Two strictly correlated electrons in a power-law cloud with a super-Gaussian core

In continuous three-dimensional space, two electrons have a density ρ that is the sum of a part ∝ exp(−r³), holding 0.25, and a part ∝ (1 + r²/16)⁻⁴, holding 1.75. Pairs at distance d repel with w = 1/d. V is the least mean repulsion of any plan, a joint distribution of the two positions with density ρ.

Bounds on the repulsion are rounded outwards (lower ones down, upper ones up). Gaps come from the printed numbers.

The distance is at most r₁ + r₂, with equality on opposite sides of the centre. Its mean is therefore at most ∫rρ ≈ 0.25·0.8930 + 1.75·3.395 ≈ 6.165, and as w is falling and convex, V ≥ w(∫rρ) ≥ 0.162. Placing the second electron at −r₁ gives V ≤ ∫ρ/(4r) ≤ 0.271. Convexity also makes it best to match small radii with large ones, since swapping partners brings two distances closer together whenever one pair has both larger radii. With N(r) the mean number within r, the optimal plan has N(r₁) = t and N(r₂) = 2 − t, for t uniform in (0, 1). The two radii meet at r = 2.67.

To bound its energy, cut t into K equal slices. Since w is convex, a pair's mean repulsion in a slice is at least w at its mean distance (Jensen), and at most the chord of w there, drawn across all distances that the positions' ranges allow (w at the least, if they are unbounded). For K = 5, with the chords from unrounded radii:
t | inner radius | outer radius | mean distance | repulsion ≥ | ≤
0 to 0.2 | 0 to 0.922 | 5.65 to ∞ | 0.662 + 7.72 | 0.1193 | 0.1770
0.2 to 0.4 | 0.922 to 1.34 | 4.41 to 5.65 | 1.1267 + 4.9596 | 0.1643 | 0.1673
0.4 to 0.6 | 1.34 to 1.80 | 3.68 to 4.41 | 1.569 + 4.024 | 0.1787 | 0.1809
0.6 to 0.8 | 1.80 to 2.24 | 3.13 to 3.68 | 2.02 + 3.40 | 0.1845 | 0.1861
0.8 to 1 | 2.24 to 2.67 | 2.67 to 3.13 | 2.452 + 2.895 | 0.1870 | 0.1884

Averaging over the slices, with the last upper bound standing for V in gap/V:
K | V ≥ | V ≤ | gap/V | time
1 | 0.162 | 0.375 | 127% | <0.01 s
2 | 0.164 | 0.222 | 35% | <0.01 s
5 | 0.16676 | 0.17994 | 7.8% | 0.01 s
20 | 0.16777 | 0.16954 | 1.1% | 0.05 s
100 | 0.167971 | 0.168176 | 0.12% | 0.2 s
500 | 0.1679989 | 0.1680255 | 0.016% | 1 s

The dual certificate is the Kantorovich potential u, with u′(r) = w′(r + f), where f is the partner's radius, and u(∞) = 0. Then u(r₁) + u(r₂) − w(d) is greatest on the plan, where it equals 0.319, so V = ∫ρu − 0.319. Uncertified values:
r | N(r) | f | w(r + f) | u(r) | u(f)
0.31 | 0.010 | 12.2 | 0.080 | 0.319 | 0.081
0.54 | 0.050 | 8.33 | 0.113 | 0.316 | 0.116
0.81 | 0.148 | 6.20 | 0.143 | 0.312 | 0.150
1.1 | 0.288 | 5.00 | 0.164 | 0.305 | 0.178
1.5 | 0.471 | 4.12 | 0.178 | 0.293 | 0.204
1.8 | 0.600 | 3.68 | 0.182 | 0.283 | 0.218
2.1 | 0.735 | 3.30 | 0.185 | 0.273 | 0.232
2.5 | 0.923 | 2.84 | 0.187 | 0.259 | 0.247
2.8 | 1.059 | 2.54 | 0.187 | 0.249 | 0.258
3.4 | 1.303 | 2.02 | 0.185 | 0.228 | 0.276
4.4 | 1.597 | 1.34 | 0.174 | 0.196 | 0.298
6.2 | 1.852 | 0.811 | 0.143 | 0.150 | 0.312